A sum of squares for two coupled anharmonic coordinates

(a) A particle in two dimensions has H = −∇² + V with V = x⁴/4 − x²y²/2 + 4y⁴ (ħ²/2m = 1). E₀ is its lowest energy. Enclose E₀ between a sum of squares and a Gaussian.
(b) As in (a), with V = 2x⁴ − x²y²/2 + 4y⁴.
(c) As in (a), with V = 4x⁴ − x²y²/2 + 4y⁴.

Bounds are rounded outwards (lower ones down, upper ones up). Gaps and percentages come from the rounded numbers as printed.

(a) For any real vector field W, H = ΣAᵢ†Aᵢ + U with Aᵢ = ∂ᵢ + Wᵢ and U = V + div W − |W|². So E₀ ≥ min U.

W = (2x/3, 2y/3) has div W = 4/3 and |W|² = 4x²/9 + 4y²/9, so
  U = x⁴/4 − x²y²/2 + 4y⁴ − 4x²/9 − 4y²/9 + 4/3
    = (1/4)(x² − y² − 8/9)² + (15/4)(y² − 5/27)² + y²/2 + 979/972
and E₀ ≥ 979/972 > 1.00.

W = (x/2, 3y/2) has div W = 2 and |W|² = x²/4 + 9y²/4, so
  U = x⁴/4 − x²y²/2 + 4y⁴ − x²/4 − 9y²/4 + 2
    = (1/4)(x² − y² − 1/2)² + (15/4)(y² − 1/3)² + 73/48
and E₀ ≥ 73/48 > 1.52.

Upper bound. Let ψ² be Gaussian with variances (α, β) and mean 0, so that its kinetic energy is 1/(4α) + 1/(4β). Here ⟨V⟩ = 3α²/4 − αβ/2 + 12β². With α = 1/2 and β = 1/4, E₀ ≤ (1/2 + 1) + (3/16 − 1/16 + 3/4) = 19/8 < 2.38.

So 1.52 ≤ E₀ ≤ 2.38, a gap of 38% of the zero-point energy. Numerically (uncertified) E₀ ≈ 2.282. On the same scale the lower bounds 1.00 and 1.52 miss it by 56% and 33%, and the upper by 4.3%.

(b) W = (3x/2, 3y/2) has div W = 3 and |W|² = 9x²/4 + 9y²/4, so
  U = 2x⁴ − x²y²/2 + 4y⁴ − 9x²/4 − 9y²/4 + 3
    = 2(x² − y²/8 − 9/16)² + (127/32)(y² − 81/254)² + 1995/1016
and E₀ ≥ 1995/1016 > 1.96.

Upper bound. Here ⟨V⟩ = 6α² − αβ/2 + 12β². With α = 1/4 and β = 1/4, E₀ ≤ (1 + 1) + (3/8 − 1/32 + 3/4) = 99/32 < 3.10.

So 1.96 ≤ E₀ ≤ 3.10, a gap of 38% of the zero-point energy. Numerically (uncertified) E₀ ≈ 2.986. On the same scale the lower bound misses it by 34%, and the upper by 3.8%.

(c) W = (3x/2, 3y/2) has div W = 3 and |W|² = 9x²/4 + 9y²/4, so
  U = 4x⁴ − x²y²/2 + 4y⁴ − 9x²/4 − 9y²/4 + 3
    = 4(x² − y²/16 − 9/32)² + (255/64)(y² − 3/10)² + 93/40
and E₀ ≥ 93/40 > 2.32.

Upper bound. Here ⟨V⟩ = 12α² − αβ/2 + 12β². With α = 1/5 and β = 1/5, E₀ ≤ (5/4 + 5/4) + (12/25 − 1/50 + 12/25) = 86/25 = 3.44.

So 2.32 ≤ E₀ ≤ 3.44, a gap of 34% of the zero-point energy. Numerically (uncertified) E₀ ≈ 3.340. On the same scale the lower bound misses it by 31%, and the upper by 3.0%.